First stop band of a dielectric stack of four layers

An infinite stack of period 1 has thicknesses d = 0.3, 0.5, 0.1 and 0.1 and permittivities ε = 1, 2, 1 and 2.25. Let ν be the period over the vacuum wavelength, and λ = (2πν)². At normal incidence −(p u′)′ = λ w u, with p = 1 and w = ε. Bound the edges ν₁ and ν₂ of the first gap.

Bounds are rounded outwards (lower ones down, upper ones up). Percentages come from the printed numbers, and those after “at least” are rounded down.

The edges are the two lowest antiperiodic eigenvalues λⱼ = 1/xⱼ, and by Hadamard's theorem the period's transfer matrix has (2 + tr T)/4 = Π(1 − λxⱼ). A layer with r = d/p, m = wd and φ² = λrm multiplies (u, pu′) by [[cos φ, r sin φ/φ], [−λm sin φ/φ, cos φ]]. The running product T is a power series with exact rational coefficients, shown here cut short and rounded:

through layer | r | m | T₁₁ | T₁₂ | T₂₁ | T₂₂
1 | 0.3 | 0.3 | 1 − 0.045λ + 0.0003375λ² | 0.3 − 0.0045λ | −0.3λ + 0.0045λ² | 1 − 0.045λ + 0.0003375λ²
2 | 0.5 | 1 | 1 − 0.445λ + 0.036754λ² | 0.8 − 0.14367λ | −1.3λ + 0.20783λ² | 1 − 0.595λ + 0.051504λ²
3 | 0.1 | 0.1 | 1 − 0.58λ + 0.059983λ² | 0.9 − 0.20733λ | −1.4λ + 0.259λ² | 1 − 0.68λ + 0.068983λ²
4 | 0.1 | 0.225 | 1 − 0.73125λ + 0.092954λ² | 1 − 0.28583λ | −1.625λ + 0.40609λ² | 1 − 0.89375λ + 0.12406λ²

The full, unrounded product has
(2 + tr T)/4 ≈ 1 − 0.40625 λ + 0.05425456 λ² − 0.002885758 λ³ + 8.195682×10⁻⁵ λ⁴ − 1.445165×10⁻⁶ λ⁵ + …

The xⱼ are the Green's operator's eigenvalues, all positive, and Newton's identities give its traces sₙ = Σ xⱼⁿ:
s₁ = Σr Σm/4 = 1×1.625/4 = 0.40625
s₂ ≈ 0.40625 s₁ − 0.05425456 × 2 ≈ 0.05652994
s₃ ≈ 0.40625 s₂ − 0.05425456 s₁ + 0.002885758 × 3 ≈ 0.009581647
s₄ ≈ 0.40625 s₃ − 0.05425456 s₂ + 0.002885758 s₁ − 8.195682×10⁻⁵ × 4 ≈ 0.001670049
s₅ ≈ 0.40625 s₄ − 0.05425456 s₃ + 0.002885758 s₂ − 8.195682×10⁻⁵ s₁ + 1.445165×10⁻⁶ × 5 ≈ 0.0002956720

Since x₁ ≤ s₁, ν₁ ≥ 0.249 (Lyapunov, Krein). The ratio sₙ/sₙ₋₁ bounds x₁ from below, being a weighted mean of the xⱼ. Likewise the roots of (s₃ − xs₂)(s₅ − xs₄) = (s₄ − xs₃)² are Ritz values, and bound x₁ and x₂ from below. From these s₂ to s₅, x² − 0.274059x + 0.0169093 ≈ 0, so x₁ ≥ 0.18024 and x₂ ≥ 0.0938. Each leaves less of s₅ for the other: x₁⁵ + x₂⁵ ≤ s₅, with x₂ ≤ x₁, gives x₁ ≤ 0.19589 and x₂ ≤ 0.161. The exact traces confirm all four. Without rounding, in terms of ν = 1/(2π√x), and ending at other traces, against a true gap of about 0.05518 (uncertified, from the roots of 2 + tr T):

last trace | ν₁ | ν₂ | share of the gap proved
1 | ≥ 0.249 | ≥ 0.353 | none
2 | [0.326, 0.427] | ≥ 0.388 | none
3 | [0.345, 0.387] | ≥ 0.388 | 1.81%
4 | [0.353, 0.381] | [0.392, 1.091] | 19.9%
5 | [0.359, 0.375] | [0.397, 0.520] | 39.9%
6 | [0.3651, 0.3686] | [0.412, 0.434] | 78.7%
7 | [0.36652, 0.36691] | [0.4201, 0.4233] | 96.4%
8 | [0.366671, 0.366711] | [0.42163, 0.42205] | 99.5%
9 | [0.3666870, 0.3666909] | [0.421833, 0.421890] | 99.9%

Nine traces take 15 ms and forbid 0.3666909 < ν < 0.421833, a band 14% as wide as its central frequency. By their upper bounds, the two edges supply at least 46% and 35% of s₁, and 69% and 30% of s₃. The travel time is Σ√(rm) ≈ 0.300 + 0.707 + 0.100 + 0.150, so Bragg's condition gives ν ≈ 0.398, inside the gap.